Density-matrix bounds for singlet isocyanocarbene (HCNC) as N–C1–H bends, (4e, 4o)

The model geometry, chosen for the singlet, is planar Cs, with these bond lengths in Å: C1–N 1.31; C2–N 1.20; C1–H 1.08. Angles: C1–N–C2 180°, H–C1–N 112°. From there the angle N–C1–H is set to θ = 90°, 105°, 120°, 135°, 150°, 165° and 180°, the two arms turning rigidly in the molecular plane. At each point H is the Coulomb Hamiltonian of 4 electrons in the 4 natural orbitals of a ¹A′ CASSCF/cc-pVDZ solution, with 8 inner orbitals (8 a′) kept full. The orbitals are instead those of ¹A″ at 165 and 180°. This finite model is defined by its integrals in double precision, and its lower bounds say nothing about the continuum.

Orbitals at 105° (Cs labels; main atomic weights):
1 (a″): π(C–N); N 2p 69%, C2 2p 21%
2 (a′): on C1; C1 2p 48%, C1 2s 47%
3 (a″): C1 2pπ
4 (a″): π*(C2–N); C2 2p 64%, N 2p 23%, non-valence 12%

E(θ) is H's lowest singlet eigenvalue, in millihartree (mEh) from −130.615 hartree. The correlation energy will mean its depth below Φ, the closed-shell determinant of these orbitals with most weight in that state (or the lowest, where none has any). How do the lower bounds hold up along this path, and do MP2 or coupled cluster fall below them?

Energy bounds are rounded outwards (lower ones down, upper ones up), and MP2, CCSD and CCSD(T) energies towards E. The bounds' gaps, and the percentages that follow, come from the printed numbers, and are rounded up where marked ≤.

⟨H⟩ is linear in the one- and two-electron density matrices (the moments), so its minimum under conditions that every state obeys is a lower bound, here certified in interval arithmetic. The minimizing moments are called the optimum. With annihilators a, occupations n = a†a and their total N, ⟨B†B⟩ ≥ 0 for any linear combination B of monomials aa (D), a†a† (Q) or a†a (G). For aaa (T1) or a†aa (T2), the three-electron terms cancel in ⟨B†B + BB†⟩ ≥ 0. The moments are spin-invariant, and obey the sum rules ⟨X(N − 4)⟩ = ⟨XS_z⟩ = 0 for X = 1 or a†a.

Full CI gives the trial state Ψ, which is numerically exact, so the gaps below are the lower bounds' own slack.
θ | state | natural occupations | weight of Φ | correlation energy | E ≤
90° | ¹A′ | 1.98 1.94 0.06 0.02 | 0.96 | 34.1 | −22.473
105° | ¹A′ | 1.97 1.94 0.07 0.02 | 0.96 | 34.2 | −34.425
120° | ¹A′ | 1.97 1.93 0.07 0.02 | 0.95 | 33.5 | −28.100
135° | ¹A′ | 1.97 1.93 0.08 0.02 | 0.95 | 31.9 | −9.507
150° | ¹A′ | 1.97 1.87 0.14 0.02 | 0.92 | 29.4 | 14.549
165° | ¹A″ | 1.94 1.00 1.00 0.06 | < 0.01 | 64.2 | 23.523
180° | ¹A″ | 1.94 1.00 1.00 0.06 | < 0.01 | 53.9 | 27.736
At 165° and 180°, Φ is a poor reference. It may lie well above the Hartree–Fock determinant, which would make the relative gaps there look smaller.

Lower bounds, with each gap as a share of the correlation energy:
θ | DQ | DQG | DQG+T1 | DQG+T1+T2
90° | −28.46 (18%) | −23.975 (4.4%) | −22.476 (0.0088%) | −22.474 (≤ 0.0030%)
105° | −40.73 (18%) | −36.062 (4.8%) | −34.429 (0.012%) | −34.426 (≤ 0.0030%)
120° | −34.74 (20%) | −29.853 (5.2%) | −28.104 (0.012%) | −28.101 (≤ 0.0030%)
135° | −16.66 (22%) | −11.396 (5.9%) | −9.511 (0.013%) | −9.508 (≤ 0.0032%)
150° | 2.84 (40%) | 11.85 (9.2%) | 14.544 (0.017%) | 14.548 (≤ 0.0035%)
165° | −54.0 (121%) | 21.25 (3.5%) | 23.522 (≤ 0.0016%) | 23.522 (≤ 0.0016%)
180° | −54.9 (153%) | 25.08 (4.9%) | 27.155 (1.1%) | 27.735 (≤ 0.0019%)
mean seconds | 0.01 | 0.02 | 0.03 | 0.05

Next is the DQG optimum, uncertified. An eigenvalue is the least value of a condition's mean square over B with coefficients of norm 1 (– if above −10⁻⁵).
θ | DQG gap | largest difference from Ψ's occupations | T1 eigenvalue | T2 eigenvalue | gap closed by T1
90° | 1.502 | 0.0040 | −0.0063 | −0.012 | 99.8%
105° | 1.637 | 0.0042 | −0.0068 | −0.013 | 99.8%
120° | 1.753 | 0.0048 | −0.0072 | −0.013 | 99.8%
135° | 1.889 | 0.0060 | −0.0077 | −0.014 | 99.8%
150° | 2.699 | 0.015 | −0.0098 | −0.016 | 99.8%
165° | 2.273 | 0.0070 | −0.0094 | −0.012 | 99.96%
180° | 2.656 | 0.077 | −0.010 | −0.015 | 78%

At 105°, Ψ has the leading weights |2200⟩ 0.956, |2020⟩ 0.032, |0202⟩ 0.011 (digits are occupations of that point's natural orbitals, in order). The DQG optimum violates T2, for example on orbitals 1 [π(C–N)], 2 [on C1] and 3 [C1 2pπ]. Take B₁ = a†₃↓a₂↑a₁↓ and B₂ = a†₂↓a₃↑a₁↓ (braces are anticommutators).
rounded mean of | Ψ | DQG
{B₁†, B₁} = n₁↓n₂↑(1−n₃↓) + (1−n₁↓)(1−n₂↑)n₃↓ = n₃↓ + n₁↓n₂↑ − n₁↓n₃↓ − n₂↑n₃↓ | 0.956 | 0.969
{B₂†, B₂} = n₁↓(1−n₂↓)n₃↑ + (1−n₁↓)n₂↓(1−n₃↑) | 0.043 | 0.029
{B₁†, B₂} = −[n₁↓ + (1−n₁↓)]a†₂↑a†₂↓a₃↓a₃↑ = −a†₂↑a†₂↓a₃↓a₃↑ | 0.176 | 0.179
In the last column the cross term's size exceeds the Cauchy–Schwarz limit √(0.969×0.029) = 0.168. For B = B₁ − 5B₂, ⟨B†B + BB†⟩ = 0.969 + 25×0.029 − 10×0.179 = −0.096, against 0.271 in Ψ. Alone, this 2×2 block gives E ≥ −35.978, closing 5.1% of the gap.

That optimum also violates T1, for example on orbitals 1 [π(C–N)], 2 [on C1] and 3 [C1 2pπ]. Take B₁ = a₂↓a₂↑a₁↑ and B₂ = a₃↓a₃↑a₁↑.
rounded mean of | Ψ | DQG
{B₁†, B₁} = n₁↑n₂↑n₂↓ + (1−n₁↑)(1−n₂↑)(1−n₂↓) = 1 − n₁↑ − n₂↑ − n₂↓ + n₁↑n₂↑ + n₁↑n₂↓ + n₂↑n₂↓ | 0.956 | 0.968
{B₂†, B₂} = n₁↑n₃↑n₃↓ + (1−n₁↑)(1−n₃↑)(1−n₃↓) | 0.043 | 0.029
{B₁†, B₂} = [n₁↑ + (1−n₁↑)]a†₂↑a†₂↓a₃↓a₃↑ = a†₂↑a†₂↓a₃↓a₃↑ | −0.176 | −0.179
In the last column the cross term's size exceeds the Cauchy–Schwarz limit √(0.968×0.029) = 0.168. For B = B₁ + 5B₂, ⟨B†B + BB†⟩ = 0.968 + 25×0.029 − 10×0.179 = −0.097, against 0.271 in Ψ. Alone, this 2×2 block gives E ≥ −35.979, closing 5.1% of the gap.

At 150°, where the DQG gap is largest in mEh, Ψ has the leading weights |2200⟩ 0.922, |2020⟩ 0.065, |0202⟩ 0.0099. The DQG optimum violates T1, for example on orbitals 1 [π(C–N)], 2 [on C1] and 3 [π on C1]. Take B₁ = a₂↓a₂↑a₁↑ and B₂ = a₃↓a₃↑a₁↑.
rounded mean of | Ψ | DQG
{B₁†, B₁} = n₁↑n₂↑n₂↓ + (1−n₁↑)(1−n₂↑)(1−n₂↓) = 1 − n₁↑ − n₂↑ − n₂↓ + n₁↑n₂↑ + n₁↑n₂↓ + n₂↑n₂↓ | 0.923 | 0.931
{B₂†, B₂} = n₁↑n₃↑n₃↓ + (1−n₁↑)(1−n₃↑)(1−n₃↓) | 0.075 | 0.065
{B₁†, B₂} = [n₁↑ + (1−n₁↑)]a†₂↑a†₂↓a₃↓a₃↑ = a†₂↑a†₂↓a₃↓a₃↑ | −0.247 | −0.255
In the last column the cross term's size exceeds the Cauchy–Schwarz limit √(0.931×0.065) = 0.246. For B = B₁ + 4B₂, ⟨B†B + BB†⟩ = 0.931 + 16×0.065 − 8×0.255 = −0.069, against 0.147 in Ψ. Alone, this 2×2 block gives E ≥ 11.97, closing 4.4% of the gap.

At 180°, Ψ has the leading weights |2110⟩ 0.957, |1111⟩ 0.028, |0112⟩ 0.014. The DQG optimum violates T1, for example on orbitals 1 [π(C–N)], 2 [π on C1] and 4 [π*(C–N)]. Take B₁ = a₄↓a₄↑a₂↑ and B₂ = a₄↓a₂↑a₁↑.
rounded mean of | Ψ | DQG
{B₁†, B₁} = n₂↑n₄↑n₄↓ + (1−n₂↑)(1−n₄↑)(1−n₄↓) = 1 − n₂↑ − n₄↑ − n₄↓ + n₂↑n₄↑ + n₂↑n₄↓ + n₄↑n₄↓ | 0.4862 | 0.5306
{B₂†, B₂} = n₁↑n₂↑n₄↓ + (1−n₁↑)(1−n₂↑)(1−n₄↓) | 0.0046 | −0.0005
{B₁†, B₂} = −[n₂↑n₄↓ − (1−n₂↑)(1−n₄↓)]a†₄↑a₁↑ = (1 − n₂↑ − n₄↓)a†₄↑a₁↑ | 0.0371 | 0.0334
The last column's −0.0005 for B₂ is already impossible, and the cross term makes it worse. For B = B₁ − 10B₂, ⟨B†B + BB†⟩ = 0.5306 − 100×0.0005 − 20×0.0334 = −0.1874, against 0.2042 in Ψ. Alone, this 2×2 block gives E ≥ 25.17, closing 3.4% of the gap.

MP2, CCSD (iterated from the CISD amplitudes) and CCSD(T) are floating-point values for the same H, on the restricted Hartree–Fock solution that Φ relaxes to. A – means that the method was not run, the reference being too poor, or did not converge.
θ | HOMO–LUMO gap (hartree) | MP2 | CCSD | CCSD(T)
90° | 0.68 | −7.0 | −22.293 | −22.386
105° | 0.65 | −18.6 | −34.226 | −34.327
120° | 0.62 | −12.3 | −27.89 | −27.991
135° | 0.58 | 5.7 | −9.27 | −9.383
150° | 0.45 | 29.6 | 15.05 | 14.82
165° | – | – | – | –
180° | – | – | – | –
All the values shown lie above the upper bounds, and so above E.

One point's lower bound and another's upper bound enclose E(180°) − E(105°), which the trial energies put at 62.161.
conditions | at least | at most | width over that
DQG | 25.08 − (−34.425) = 59.505 | 27.736 − (−36.062) = 63.798 | 6.9%
DQG+T1 | 27.155 − (−34.425) = 61.58 | 27.736 − (−34.429) = 62.165 | 0.94%
DQG+T1+T2 | 27.735 − (−34.425) = 62.16 | 27.736 − (−34.426) = 62.162 | 0.0032%
DQG proves that 105° is the lowest of these points in this orbital space, whereas DQ cannot rule out 120°, 165° or 180°.